A waveguide of width 3 with one bulge

x | 0 | 1 | 2 | 4 | 10 | 14 | 15 | 19 | 21
ceiling | 3 | 2 | 3 | 1 | 3 | 4 | 1 | 1 | 3
floor | 0 | 0 | 0 | 0 | 0 | 0 | 0 | 0 | 0

Two hard walls run straight between these heights, and level beyond them. Bound the eigenvalues λₙ of −∇² below the continuum.

Bounds are rounded outwards (lower ones down, upper ones up).

The continuum's edge is π²/9 = 1.096623. A cross-section of width w costs at least V = π²/w², so the lowest level of −f″ + Vf is a lower bound. Trial states f(x) times the local transverse ground state instead see W = V + (π²(a² + ab + b²)/3 + (a − b)²/4)/w², where a and b are the floor's and ceiling's slopes. So every level of −f″ + Wf is an upper bound (Born–Huang).

x | w | a, b | Ww²
0 to 1 | 3 to 2 | 0, −1 | 4π²/3 + 1/4 = 13.41
1 to 2 | 2 to 3 | 0, 1 | 4π²/3 + 1/4 = 13.41
2 to 4 | 3 to 1 | 0, −1 | 4π²/3 + 1/4 = 13.41
4 to 10 | 1 to 3 | 0, 1/3 | 28π²/27 + 1/36 = 10.26
10 to 14 | 3 to 4 | 0, 1/4 | 49π²/48 + 1/64 = 10.09
14 to 15 | 4 to 1 | 0, −3 | 4π² + 9/4 = 41.73
15 to 19 | 1 | 0, 0 | π² = 9.870
19 to 21 | 1 to 3 | 0, 1 | 4π²/3 + 1/4 = 13.41

At the energy edge − κ², the solution that decays on the left starts with f′/f = κ. By Sturm, a level lies lower exactly if f has a node or ends with f′/f < −κ. In unit steps, integrate with each step's least V at κ = 0.39, and with its largest W at κ = 0. The integration carries unrounded values.

to x | w there | least V | f′/f | largest W | f′/f
1 | 2 | 1.097 | 0.390 | 3.352 | 1.360
2 | 3 | 1.097 | 0.390 | 3.352 | 1.495
3 | 2 | 1.097 | 0.390 | 3.352 | 1.502
4 | 1 | 2.467 | 1.130 | 13.409 | 3.506
5 | 4/3 | 5.552 | 2.128 | 10.263 | 3.029
6 | 5/3 | 3.553 | 1.633 | 5.773 | 2.172
7 | 2 | 2.467 | 1.263 | 3.695 | 1.631
8 | 7/3 | 1.813 | 0.977 | 2.566 | 1.244
9 | 8/3 | 1.388 | 0.736 | 1.885 | 0.940
10 | 3 | 1.097 | 0.518 | 1.443 | 0.678
11 | 13/4 | 0.934 | 0.334 | 1.121 | 0.420
12 | 7/2 | 0.806 | 0.140 | 0.955 | 0.189
13 | 15/4 | 0.702 | −0.108 | 0.824 | −0.093
14 | 4 | 0.617 | −0.544 | 0.718 | −0.592
15 | 1 | 0.617 | −2.352 | 41.728 | 6.4
16 | 1 | 9.870 | 2.863 | 9.870 | 2.968
17 | 1 | 9.870 | 2.987 | 9.870 | 2.962
18 | 1 | 9.870 | 2.987 | 9.870 | 2.962
19 | 1 | 9.870 | 2.987 | 9.870 | 2.962
20 | 2 | 2.467 | 1.324 | 13.409 | 3.508
21 | 3 | 1.097 | 0.650 | 3.352 | 1.563

The first ends above −0.39 with no node, so no level is below 0.9445. The second fails to show binding. These and finer steps give these levels, where with V only the first is a bound:

step | levels with V | with W
1 | 0.9528 | unbound
1/4 | 1.0167 | unbound
1/32 | 1.0412 | unbound

Neumann cuts at x = 0 and 21 leave level 1 at or above 1.109, so no level lies below the edge. The stepped V also has one spurious level.